An electron in a nanocrystal of cubic symmetry with 26 facets

In nm, the crystal is cut out by x ≤ 3, x + y ≤ 5 and x + y + z ≤ 6, with their images under every permutation and sign change of x, y and z. Bound the lowest eigenvalue λ of the continuum −∇² with hard walls, and the confinement energy 38.1λ/m meV for an effective mass of m = 0.2 electron masses.

Bounds are rounded outwards (lower ones down, upper ones up). Gaps, percentages and energies in meV come from the printed bounds.

facet | copies | corners | area | distance from (0, 0, 0) | copies×area/distance
x = 3 | 6 | (3, −2, −1), (3, −1, −2), (3, 1, −2), (3, 2, −1), (3, 2, 1), (3, 1, 2), (3, −1, 2), (3, −2, 1) | 14 | 3 | 28
x + y = 5 | 12 | (3, 2, −1), (2, 3, −1), (2, 3, 1), (3, 2, 1) | 2√2 | 5√2/2 | 48/5
x + y + z = 6 | 8 | (3, 2, 1), (2, 3, 1), (1, 3, 2), (1, 2, 3), (2, 1, 3), (3, 1, 2) | 3√3 | 2√3 | 12

The volume is 84 + 40 + 48 = 172, and a ball of that volume has a lower level (Faber–Krahn), so λ ≥ 0.8292. A trial state that is constant on scaled copies of the surface gives λ ≤ π²Σ(area/distance)/(3×volume) ≈ π²×49.600/(3×172.00), at most 0.9488.

The section at height z or −z has the area S = 34 for 0 ≤ z ≤ 1, 36 − 2z² for 1 ≤ z ≤ 2 and 68 − 24z + 2z² for 2 ≤ z ≤ 3. By Faber–Krahn in the plane it costs at least V = (2.4048255…)²π/S, so the lowest level of −f″ + Vf is a lower bound. With each slab's least V, integrate −f″ + Vf = 0.826f downwards from f(3) = 0:

down to z | largest S | V ≥ | −f′/f
2.8 | 16.48 | 1.10 | 5.02
2.6 | 19.12 | 0.950 | 2.52
2.4 | 21.92 | 0.828 | 1.68
2.2 | 24.88 | 0.730 | 1.24
2 | 28.00 | 0.648 | 0.965
1.8 | 29.52 | 0.615 | 0.773
1.6 | 30.88 | 0.588 | 0.628
1.4 | 32.08 | 0.566 | 0.511
1.2 | 33.12 | 0.548 | 0.413
1 | 34.00 | 0.534 | 0.327
0.8 | 34.00 | 0.534 | 0.252
0.6 | 34.00 | 0.534 | 0.184
0.4 | 34.00 | 0.534 | 0.121
0.2 | 34.00 | 0.534 | 0.061
0 | 34.00 | 0.534 | 0.0022

With no node and f still growing at the middle, λ ≥ 0.826. Among states even under x → −x, y → −y and z → −z, Liu's Crouzeix–Raviart bound (12486 faces) puts the first two levels above 0.827 and 2.65. Given the second, Lehmann–Goerisch turns each Ritz upper bound into a lower one, here with polynomials on 132 tetrahedra:

degree | functions | lower | upper | gap/upper | time
2 | 175 | 0.861 | 0.873 | 1.4% | 40 ms
3 | 588 | 0.86484 | 0.86564 | 0.092% | 80 ms
4 | 1394 | 0.86507 | 0.86526 | 0.022% | 0.2 s
6 | 4713 | 0.865138 | 0.865165 | 0.0031% | 1.1 s

With 0.865138 ≤ λ ≤ 0.865165, the energy is 164.808 to 164.814 meV, of which Faber–Krahn proves 96% and the slices 95%. The lowest level that is odd under x → −x lies in [1.75458, 1.75516], by the same method, so it is 169.43 to 169.55 meV higher.